Sturmian bounds for LiHeH₄⁸⁺ as a piece of the simple cubic lattice

Nuclei 1–6, of charges 3, 1, 1, 1, 1, 2, are fixed at (0,0,0), (0,1,0), (0,1,1), (0,2,1), (1,1,1) and (2,1,1), in units of 0.5. An electron in ℝ³, at distances r₁, …, r₆ from them, has H = −½Δ − 3/r₁ − 1/r₂ − 1/r₃ − 1/r₄ − 1/r₅ − 2/r₆ in atomic units. We enclose its ground energy E.

Bounds are rounded outwards (lower ones down, upper ones up), and the ratios Mv/v up for E's lower bound and down for its upper one. Gaps and percentages of −E come from the printed bounds.

The point group is C₁, and no two sites are equivalent. The table gives the distances Rᵢⱼ, the potential of the other charges Zⱼ, and ⟨H⟩ (rounded up) in each nucleus's own 1s orbital. Distances, overlaps and matrices are shown rounded, but used unrounded.
site | to 1 | to 2 | to 3 | to 4 | to 5 | to 6 | Σ Zⱼ/Rᵢⱼ | 1s energy
1 | 0 | 0.5 | 0.707 | 1.12 | 0.866 | 1.22 | 7.10 | −11.2
2 | 0.5 | 0 | 0.5 | 0.707 | 0.707 | 1.12 | 12.6 | −7.12
3 | 0.707 | 0.5 | 0 | 0.5 | 0.5 | 1 | 12.2 | −7.12
4 | 1.12 | 0.707 | 0.5 | 0 | 0.707 | 1.12 | 9.30 | −6.51
5 | 0.866 | 0.707 | 0.5 | 0.707 | 0 | 0.5 | 12.3 | −7.16
6 | 1.22 | 1.12 | 1 | 1.12 | 0.5 | 0 | 7.24 | −8.51
Site 1 gives E ≤ −11.2, and merging all 9 units of charge gives E ≥ −40.5.

In the inner product of −½Δ + k²/2, k/rᵢ = Σₙ Pᵢₙ/n, where Pᵢₙ projects on the n² Sturmians of shell n about site i (hydrogen orbitals, all with exponent k). So H ≥ −k²/2 exactly when K = Σ ZᵢPᵢₙ/n is at most k (Birman–Schwinger). Past shell N, replacing 1/n by 1/(N+1) raises K and gives a lower bound on E, while replacing it by 0 gives an upper bound. As Σₙ Pᵢₙ = 1, either leaves a finite matrix.

For N = 1, K ≤ 4.5 + ½Σ ZᵢPᵢ₁, and that sum's nonzero eigenvalues are those of Mᵢⱼ = S(Rᵢⱼ)Zⱼ, with the overlap S(R) = (1+kR)e^(−kR). For a positive v, the top one lies between the least and greatest (Mv)ᵢ/vᵢ (Collatz–Wielandt). At k = 6.1, S(0.5) = 0.192, S(0.707) = 0.071, S(0.866) = 0.032, S(1) = 0.016, S(1.12) = 0.0085 and S(1.22) = 0.0048. Here are M and a v:
M | 1 | 2 | 3 | 4 | 5 | 6 | v | Mv/v
1 | 3 | 0.192 | 0.071 | 0.009 | 0.032 | 0.010 | 2 | 3.157
2 | 0.575 | 1 | 0.192 | 0.071 | 0.071 | 0.017 | 1 | 2.502
3 | 0.213 | 0.192 | 1 | 0.192 | 0.192 | 0.032 | 1 | 2.035
4 | 0.026 | 0.071 | 0.192 | 1 | 0.071 | 0.017 | 1 | 1.403
5 | 0.096 | 0.071 | 0.192 | 0.071 | 1 | 0.384 | 1 | 1.910
6 | 0.014 | 0.009 | 0.016 | 0.009 | 0.192 | 2 | 1 | 2.254
So K ≤ 4.5 + 3.157/2 ≤ 6.1, and E ≥ −18.605.
For the upper bound, K ≥ Σ ZᵢPᵢ₁. At k = 3.6, S(0.5) = 0.463, S(0.707) = 0.278, S(0.866) = 0.182, S(1) = 0.126, S(1.12) = 0.090 and S(1.22) = 0.066. Here are M and a v:
M | 1 | 2 | 3 | 4 | 5 | 6 | v | Mv/v
1 | 3 | 0.463 | 0.278 | 0.090 | 0.182 | 0.132 | 6 | 3.612
2 | 1.389 | 1 | 0.463 | 0.278 | 0.278 | 0.180 | 4 | 3.867
3 | 0.834 | 0.463 | 1 | 0.463 | 0.463 | 0.251 | 3 | 4.224
4 | 0.269 | 0.278 | 0.463 | 1 | 0.278 | 0.180 | 2 | 3.654
5 | 0.547 | 0.278 | 0.463 | 0.278 | 1 | 0.926 | 3 | 3.729
6 | 0.197 | 0.090 | 0.126 | 0.090 | 0.463 | 2 | 2 | 3.744
So K reaches 3.612 ≥ 3.6, and E ≤ −6.48.

More shells, with k tuned, give these bounds in interval arithmetic.
N | functions | tail 9/(N+1) | lower | upper | gap/(−E) | time
1 | 6 | 9/2 | −18.3 | −6.7 | 95% | 30 ms
2 | 30 | 3 | −13.8 | −9.6 | 34% | 20 ms
3 | 84 | 9/4 | −12.8 | −11.3 | 12% | 30 ms
4 | 180 | 9/5 | −12.48 | −11.93 | 4.5% | 50 ms
6 | 546 | 9/7 | −12.35 | −12.18 | 1.4% | 0.2 s
8 | 1224 | 1 | −12.318 | −12.245 | 0.60% | 2.9 s
9 | 1710 | 9/10 | −12.311 | −12.257 | 0.44% | 4.0 s
From N = 6 to 9 the gap falls like N^−2.8. The upper bound passes site 1's −11.2 by N = 3. An uncertified Ritz calculation in 312 Gaussians gives −12.290.

A cut only misprices the weight beyond it. Here, uncertified, are the N = 9 trial state's weights ⟨Pᵢₙ⟩ in percent, the Gaussians' ⟨1/rᵢ⟩ = −∂E/∂Zᵢ, and the same derivative of the N = 2 lower bound.
site | n=1 | 2 | 3 | 4 | 5 | 6 | n>6 | ⟨1/rᵢ⟩ | at N=2
1 | 55.9 | 28.8 | 11.8 | 2.4 | 0.5 | 0.2 | 0.4 | 2.58 | 4.11
2 | 35.7 | 47.4 | 11.6 | 2.2 | 1.1 | 0.6 | 1.4 | 2.17 | 2.39
3 | 26.1 | 43.5 | 20.8 | 3.9 | 2.3 | 1.0 | 2.4 | 1.90 | 1.96
4 | 5.7 | 23.3 | 35.7 | 20.1 | 5.7 | 3.2 | 6.3 | 1.22 | 1.57
5 | 19.3 | 34.8 | 28.6 | 9.2 | 3.0 | 1.6 | 3.5 | 1.66 | 1.75
6 | 4.2 | 13.8 | 28.5 | 28.7 | 12.0 | 4.4 | 8.4 | 1.07 | 1.53
So ⟨−½Δ⟩ ≈ −12.29 + 3×2.58 + 2.17 + 1.90 + 1.22 + 1.66 + 2×1.07 ≈ 4.5. Cutting only some sites from 6 shells to 2 drops the lower bound from −12.35 to −12.93 for {6} (4.7% of −E), −12.54 for {4} (1.6%), −12.45 for {5} (0.82%), −12.42 for {3} (0.57%), −12.40 for {1} (0.41%) and −12.39 for {2} (0.33%).

Changing the charge of {4}, at N = 6:
charge | E
0.25 | [−11.47, −11.30]
0.5 | [−11.76, −11.59]
0.75 | [−12.05, −11.88]
1 | [−12.35, −12.18]
1.25 | [−12.66, −12.49]
1.5 | [−12.99, −12.82]
E is concave in it, with slope −⟨1/r₄⟩. So the chords from 1 to 0.25 and 1.5 prove 0.94 ≤ ⟨1/r₄⟩ ≤ 1.62.